Deep tunnelling of SiD₃ in (dichloromethyl)silane

The SiD₃ group of (dichloromethyl)silane (SMILES [SiH3]C(Cl)Cl) turns about its Si–C bond. In cm⁻¹, on 2π-periodic functions,

H = −1.5 d²/dφ² + V, V = 1135(1 − cos 3φ)/2 + 12(1 − cos 6φ)/2.

V was fitted to MP2/def2-TZVP energies along a relaxed scan, and F = 1.5 comes from the reduced moment of inertia; the rounded numbers define H.

The ground state, of energy E₀, has period 2π/3. The lowest level whose state gains a phase exp(2πi/3) over that angle lies higher by δ. Bound δ without subtracting two energies. All claims are about this model, not about experiment.

Bounds on E₀, δ and the integrals M and R are rounded outwards (lower ones down, upper ones up), but the tabulated q± and ψ± to the nearest. Ratios, percentages and bounds on δ come from the printed numbers.

Put θ = 3φ, let ψ be the ground state, and write M = ∫ψ² dθ and R = ∫ψ⁻² dθ over one period. Write the other state as fψ, with f(θ + 2π) = exp(2πi/3)f(θ). Then δ = min 13.5∫ψ²|f′|²/∫ψ²|f|². Over any period f changes by √3|f|, so by Cauchy–Schwarz 3|f|² ≤ R∫ψ²|f′|², and δ ≥ 40.5/(MR). Since 4·12 < 1135, V rises all the way from θ = 0 to π, and ψ falls. Now try f = 1 + (exp(2πi/3) − 1)t, with t(θ) = R⁻¹∫₀^θ ψ⁻². It has |f|² = 1 − 3t(1 − t), and ψ²t ≤ θ/R up to π, so ∫ψ²|f|² ≥ M − 3π²/R and δ ≤ 40.5/(MR − 3π²).

A rough E₀ is enough. With c = cos θ, exp(4.55c) has local energy 300.0163 − 506.075c + 267.4837c² ≥ 60.6, which is Barta's lower bound. The state cos^18(θ/2) has ⟨c⟩ = 18/19 and energy 13.5·18²/140 + 1135/38 + 12·37/(19·20) ≈ 31.24 + 29.87 + 1.17. So 60.6 ≤ E₀ ≤ 62.3.

Start at the barrier top with ψ = 1, ψ′ = 0, and follow ψ″ = qψ, q = (V − E₀)/13.5, into the well. By Sturm's comparison a larger q makes ψ larger. On 4 steps of 45°, use q₊ = (max V − 60.6)/13.5 or q₋ = (min V − 62.3)/13.5, with values of ψ± at each step's end:

θ | V | q₋ | q₊ | ψ₋ | ψ₊
180° to 135° | 1135.0 to 974.8 | 67.59 | 79.59 | 319 | 552
135° to 90° | 974.8 to 579.5 | 38.31 | 67.72 | 47900 | 369000
90° to 45° | 579.5 to 172.2 | 8.142 | 38.44 | 711000 | 5.59×10⁷
45° to 0° | 172.2 to 0.0 | −4.615 | 8.268 | held | 8.40×10⁸

The first entries are cosh(8.221π/4) and cosh(8.921π/4). ψ₋ is held constant from the step on which it would turn down, since the true ψ keeps rising. Integrating exactly, M ≤ 2∫ψ₊² ≤ 2.37×10¹⁷ and R ≤ 2∫ψ₋⁻² ≤ 0.244, which already proves δ ≥ 7.00×10⁻¹⁶ cm⁻¹. The table refines the steps, and its starred rows use 62.231 ≤ E₀ ≤ 62.232, from 17 plane waves and a Schur complement.

steps | M | R | δ | upper/lower | time
4 | [9.64×10¹¹, 2.37×10¹⁷] | [0.224, 0.244] | [7.00×10⁻¹⁶, 1.88×10⁻¹⁰] | 270000 | 1 ms
20 | [3.12×10¹⁴, 3.79×10¹⁵] | [0.22424, 0.22522] | [4.74×10⁻¹⁴, 5.79×10⁻¹³] | 12 | 2 ms
100 | [8.41×10¹⁴, 1.47×10¹⁵] | [0.22432, 0.22461] | [1.22×10⁻¹³, 2.15×10⁻¹³] | 1.76 | 7 ms
500 | [1.02×10¹⁵, 1.21×10¹⁵] | [0.22435, 0.22456] | [1.49×10⁻¹³, 1.77×10⁻¹³] | 1.19 | 40 ms
2500 | [1.063×10¹⁵, 1.160×10¹⁵] | [0.22436, 0.22455] | [1.55×10⁻¹³, 1.70×10⁻¹³] | 1.097 | 200 ms
2500* | [1.065×10¹⁵, 1.087×10¹⁵] | [0.2245369, 0.2245412] | [1.659×10⁻¹³, 1.694×10⁻¹³] | 1.021 | 200 ms
20000* | [1.0750×10¹⁵, 1.0777×10¹⁵] | [0.22453871, 0.22453933] | [1.6736×10⁻¹³, 1.6779×10⁻¹³] | 1.0026 | 1.3 s

At 2500 steps the rough E₀ accounts for 78% of ln(upper/lower). In the end E₀ is known to 0.001 cm⁻¹ and δ to 4.3×10⁻¹⁶, or 0.26% of itself; subtraction would need both levels to 18 digits (uncertified, it gives 1.6757×10⁻¹³). Half a tunnelling period of the SiD₃ group in (dichloromethyl)silane is about 100 s. Mathieu's deep-well formula 81·√(2/π)·s^(3/4)·exp(−4√s), with s = 1135/13.5 ≈ 84.0741 and the term 12(1 − cos 6φ)/2 ignored, gives 2.12×10⁻¹³, or 1.27 times the lower bound.

Gaps and ratios use the printed bounds unless stated. Intermediate decimals and uncertified values are each rounded from full precision. The final bounds are the row with 20000 steps, and the worked staircase is the first row.